Intermediate Hamiltonians for a sum of inverse powers

In the continuum in three dimensions, H = −∇² + V(r) (ħ = 1, mass ½), with V(r) = −6/r + 2/r⁴. Bound the lowest level E with ℓ = 2 and with ℓ = 3, by splitting off a solvable Coulomb Hamiltonian H₀ and projecting the rest on N functions. Errors, in brackets, are relative to the binding energy.

Bounds are rounded outwards (lower ones down, upper ones up), and the Sturmians' κ and Z in the safe direction. Errors come from the printed numbers.

Write H = H₀ + W with W > 0. By Cauchy–Schwarz, W ≥ Σ|i⟩(B⁻¹)ᵢⱼ⟨j| for any N functions, where Bᵢⱼ = ⟨i|1/W|j⟩. Bazley takes H₀'s lowest eigenstates, so the levels are bounded below by those of an N×N matrix, but capped at the first level of H₀ that is left out. Ritz's upper bound uses ⟨i|W|j⟩ in place of B⁻¹. Integrals and eigenvalues are enclosed in interval arithmetic, and errors are measured from the middle of a validated node count's interval. The tables give that matrix's lowest eigenvalue, the cap, and the resulting bounds.

For ℓ = 2, −0.9412421 < E < −0.9412420, and the next level is between −0.5357 and −0.5356. The base potential −6/r leaves W = 2/r⁴. H₀'s levels begin −1, −9/16 and −0.36, and its first two reduced radial functions are r³e^(−r) and (1 − r/4)r³e^(−3r/4). In the first, ⟨1/W⟩ = 315/2 = 157.5, whose inverse 0.00634921 replaces ⟨W⟩ = 4/45 ≈ 0.0888889. For N = 2, with normalized functions, B ≈ [[157.500, −303.022], [−303.022, 2240.00]] and B⁻¹ ≈ [[0.00858311, 0.00116110], [0.00116110, 0.000603500]].
N | matrix's lowest | cap | lower | Ritz | lower, next level
1 | −0.9937 | −9/16 | −0.994 (5.6%) | −0.911 (3.2%) | −0.563 (5.1%)
2 | −0.9914 | −0.36 | −0.992 (5.4%) | −0.919 (2.4%) | −0.562 (4.9%)
3 | −0.9903 | −1/4 | −0.991 (5.3%) | −0.922 (2.0%) | −0.562 (4.9%)
4 | −0.9897 | −9/49 | −0.990 (5.2%) | −0.923 (1.9%) | −0.562 (4.9%)
6 | −0.98905 | −1/9 | −0.990 (5.2%) | −0.924 (1.8%) | −0.562 (4.9%)

The deeper base −17/r, tuned for N = 6, has the levels −289/36, −289/64 and −2.89. In its lowest state, ⟨1/W⟩ ≈ 0.100180, whose inverse 9.98203 replaces ⟨W⟩ = 234991/14580 ≈ 16.1174. For N = 2, with normalized functions, B ≈ [[0.100180, −0.0402697], [−0.0402697, 0.219583]] and B⁻¹ ≈ [[10.7765, 1.97631], [1.97631, 4.91653]].
N | matrix's lowest | cap | lower | Ritz | lower, next level
1 | 1.954 | −289/64 | −4.52 (380%) | 8.09 (960%) | −4.52 (744%)
2 | −0.7239 | −2.89 | −2.89 (207%) | −0.595 (37%) | −2.89 (440%)
3 | −0.93242 | −289/144 | −2.01 (114%) | −0.924 (1.8%) | −2.01 (275%)
4 | −0.94125153 | −289/196 | −1.475 (57%) | −0.94104 (0.021%) | −1.475 (175%)
6 | −0.9412898 | −289/324 | −0.941290 (0.0051%) | −0.94113 (0.012%) | −0.892 (67%)
The cap sets the lower bound on E at N = 1, 2, 3 and 4.

Bound Coulomb states are not complete, but the Sturmians Sₙ, which are r³ e^(−κr) times Laguerre polynomials orthonormal in the weight 1/r, are. With a base −Z/r, they make H₀ + κ² diagonal, with entries 2κ(n + 3) − Z for n = 0, 1, …. Projecting W on Sₙ/r then proves E ≥ −κ² if that diagonal plus B⁻¹ is positive, and no omitted entry is negative. Any Z ≥ 6 keeps W positive, and Z is taken about as large as the omitted entries allow. The Ritz column uses its own κ, at which −κ² is its result. For N = 1, κ = 0.9727 and Z = 7.7 give the entries −1.8638 and 0.0816, and B⁻¹ ≈ 1.86443 lifts the first to 0.00063. For N = 2, κ = 0.97087 and Z = 9.7 give the entries −3.87478, −1.93304 and 0.0087. Then B ≈ [[0.25744527, −0.012944780], [−0.012944780, 0.25115935]], and the sum [[0.0196332, 0.200718], [0.200718, 2.05884]] has determinant 0.00013.
N | κ | Z | lower | Sturmian Ritz | time
1 | 0.9727 | 7.7 | −0.9462 (0.53%) | −0.922 (2.0%) | 50 ms
2 | 0.97087 | 9.7 | −0.9426 (0.14%) | −0.9339 (0.78%) | 0.1 s
3 | 0.97044 | 11.6 | −0.94176 (0.055%) | −0.9377 (0.38%) | 0.2 s
4 | 0.97029 | 13.5 | −0.94147 (0.024%) | −0.9395 (0.19%) | 0.3 s
6 | 0.970201 | 17 | −0.941290 (0.0051%) | −0.94086 (0.041%) | 0.6 s
From below, these Sturmians don't beat the best result with six bound states.

For ℓ = 3, −0.55684812 < E < −0.55684811, and the next level is between −0.35680 and −0.35679. With the base −6/r, H₀'s levels begin −9/16, −0.36 and −1/4, and its first two reduced radial functions are r⁴e^(−3r/4) and (1 − 3r/20)r⁴e^(−3r/5). In the first, ⟨1/W⟩ = 3520/3 ≈ 1173.333, whose inverse 0.000852273 replaces ⟨W⟩ = 27/4480 ≈ 0.00602679. For N = 2, with normalized functions, B ≈ [[1173.33, −1901.43], [−1901.43, 10885.4]] and B⁻¹ ≈ [[0.00118879, 0.000207654], [0.000207654, 0.000128139]].
N | matrix's lowest | cap | lower | Ritz | lower, next level
1 | −0.56165 | −0.36 | −0.5617 (0.87%) | −0.55647 (0.068%) | −0.3600 (0.90%)
2 | −0.56131 | −1/4 | −0.5614 (0.82%) | −0.55656 (0.052%) | −0.3599 (0.87%)
3 | −0.56113 | −9/49 | −0.5612 (0.78%) | −0.55659 (0.046%) | −0.3598 (0.84%)
4 | −0.56103 | −9/64 | −0.5611 (0.76%) | −0.55660 (0.045%) | −0.3598 (0.84%)
6 | −0.56091 | −0.09 | −0.5610 (0.75%) | −0.55662 (0.041%) | −0.3597 (0.81%)

The deeper base −14/r, tuned for N = 6, has the levels −49/16, −1.96 and −49/36. In its lowest state, ⟨1/W⟩ ≈ 0.315040, whose inverse 3.17420 replaces ⟨W⟩ = 7063/1920 ≈ 3.67865. For N = 2, with normalized functions, B ≈ [[0.315040, −0.0975402], [−0.0975402, 0.559273]] and B⁻¹ ≈ [[3.35538, 0.585197], [0.585197, 1.89010]].
N | matrix's lowest | cap | lower | Ritz | lower, next level
1 | 0.1117 | −1.96 | −1.96 (252%) | 0.62 (211%) | −1.96 (449%)
2 | −0.5012 | −49/36 | −1.362 (145%) | −0.469 (16%) | −1.37 (284%)
3 | −0.55521 | −1 | −1.000 (80%) | −0.5534 (0.62%) | −1.000 (180%)
4 | −0.5568673 | −49/64 | −0.766 (38%) | −0.556802 (0.0083%) | −0.766 (115%)
6 | −0.5568696 | −0.49 | −0.556870 (0.0039%) | −0.556806 (0.0076%) | −0.490 (37%)
The cap sets the lower bound on E at N = 1, 2, 3 and 4.

With Sturmians, the entries are 2κ(n + 4) − Z. For N = 1, κ = 0.74635 and Z = 7.4 give the entries −1.4292 and 0.0635, and B⁻¹ ≈ 1.429226 lifts the first to 0.000026. For N = 2, κ = 0.746264 and Z = 8.9 give the entries −2.929888, −1.43736 and 0.055168. Then B ≈ [[0.341273062, −0.00359705780], [−0.00359705780, 0.339036730]], and the sum [[0.00064462, 0.031092], [0.031092, 1.5125]] has determinant 8.3×10⁻⁶.
N | κ | Z | lower | Sturmian Ritz | time
1 | 0.74635 | 7.4 | −0.55704 (0.034%) | −0.55657 (0.050%) | 60 ms
2 | 0.746264 | 8.9 | −0.556910 (0.011%) | −0.55671 (0.025%) | 0.1 s
3 | 0.746241 | 10.4 | −0.556876 (0.0050%) | −0.556774 (0.013%) | 0.2 s
4 | 0.7462314 | 11.9 | −0.556862 (0.0025%) | −0.556803 (0.0081%) | 0.3 s
6 | 0.7462253 | 14.9 | −0.5568522 (0.00073%) | −0.556829 (0.0034%) | 0.6 s
From below, four Sturmians beat the best result with six bound states.